Saturation field of competing exchange on a bond-depleted pyrochlore lattice, J = (0.8, 1, −1, 0.4)

Spins 1/2 sit on an infinite pyrochlore lattice with 1/3 of its bonds removed. Its 3D cell has eight sites (A1 to A4, B1 to B4), and A4(0,0,1) is A4 shifted by (0,0,1) cells. Each cell's 16 bonds form four symmetry classes:
class 1, J₁ = 0.8: A1–A2, A1–A3, A2–A4(0,0,1), A3–A4 (making chains)
class 2, J₂ = 1: A1–B2, A2–B1, A3–B3, A4–B4(0,0,−1) (making dimers)
class 3, J₃ = −1: A1–B4(0,1,0), A2–B3(−1,0,1), A3–B1(1,0,0), A4–B2(0,−1,0) (making dimers)
class 4, J₄ = 0.4: A1–B1, A2–B4, A3–B2, A4–B3 (making dimers)
H = Σ J Sᵢ·Sⱼ − h Σ Sᶻᵢ counts each bond once, with ħ = 1. Bound h*, the least h at which the fully polarized state is a ground state.

Bounds are rounded outwards (lower ones down, upper ones up), and a tiny safety margin can shift even round values. Gaps come from the printed bounds.

Let p₁, p₂, p₃, p₄ average the singlet projector Π = 1/4 − S·S by class, and n average ν = 1/2 − Sᶻ. A cell's energy exceeds the polarized state's by −3.2 p₁ − 4p₂ + 4p₃ − 1.6 p₄ + 8hn. Since 0 ≤ Πᵢⱼ ≤ νᵢ + νⱼ, and the antiferromagnetic couplings sum to 3 at A1 and 1.4 at B1, h* ≤ 3.

Give a magnon, or one flipped spin, the amplitudes u = 5, −5, −5, 5, 2, −2, 2, −2 on A1, A2, A3, A4, B1, B2, B3, B4, changing sign with each step along the first or second axis. A bond's Π is then (Δu)²/2, and by class Σ(Δu)² is 4 × 10² = 400, 4 × 7² = 196, 4 × 3² = 36 and 4 × 3² = 36. So h* ≥ (0.8 × 400 + 196 − 36 + 0.4 × 36)/(2 × 116) = 309/145 > 2.131.

A search for compact bound states of two, three or four magnons found none that beats one magnon.

Spread the coefficients of −3.2 p₁ − 4p₂ + 4p₃ − 1.6 p₄ + 8hn over a cluster to make an operator W, perhaps with added terms whose weights cancel over equivalent places. If W ≥ 0, then summing its symmetry copies shows that no state lies below the polarized one, so h* ≤ h. Here is one of 12 clusters tried with tuned weights, the best trade-off of bound and simplicity in its size range:
I, A1 with four of its five neighbours and one further site: A1, A2, B1, A3, B4(0,1,0), B1(1,0,0)
The table has the best h at which a search by Newton's method certified each, to 0.001, with the number of free weights in brackets.
cluster | sites | equal weights | tuned weights | added pair terms | added three-site terms | gap relative to 2.131 | seconds
I | 6 | 3.601 | 2.132 (6) | 2.132 (12) | 2.132 (16) | 0.047% | 0.4

At h = 2.14, number the sites of I from 1 to 6 and share out these weights evenly:
Π, class 1, total −3.2: −1.3 over 1–2; −1.9 over 1–4
Π, class 2, total −4: −4 over 2–3
Π, class 3, total 4: 2.2 over 1–5; 1.8 over 4–6
Π, class 4, total −1.6: −1.6 over 1–3
ν, A sites, total 8.56: 3 over 1; 4.2 over 2; 1.36 over 4
ν, B sites, total 8.56: 5.7 over 3; 1.56 over 5; 1.3 over 6
With 1 to 6 flipped spins, W's lowest levels are 0.0035, 0.54, 1.5, 3.6, 7.3, 17. Interval Cholesky factorization proves W ≥ 0.0035 outside the polarized state, where it vanishes, so h* ≤ 2.14. The table's 2.132 comes from a separate certificate at that h, with the weights tuned to seven decimals.

The best upper bound is the table's entry for I with tuned weights, whose certificate isn't printed. So 2.131 ≤ h* ≤ 2.132. The two sides are only 0.001 apart.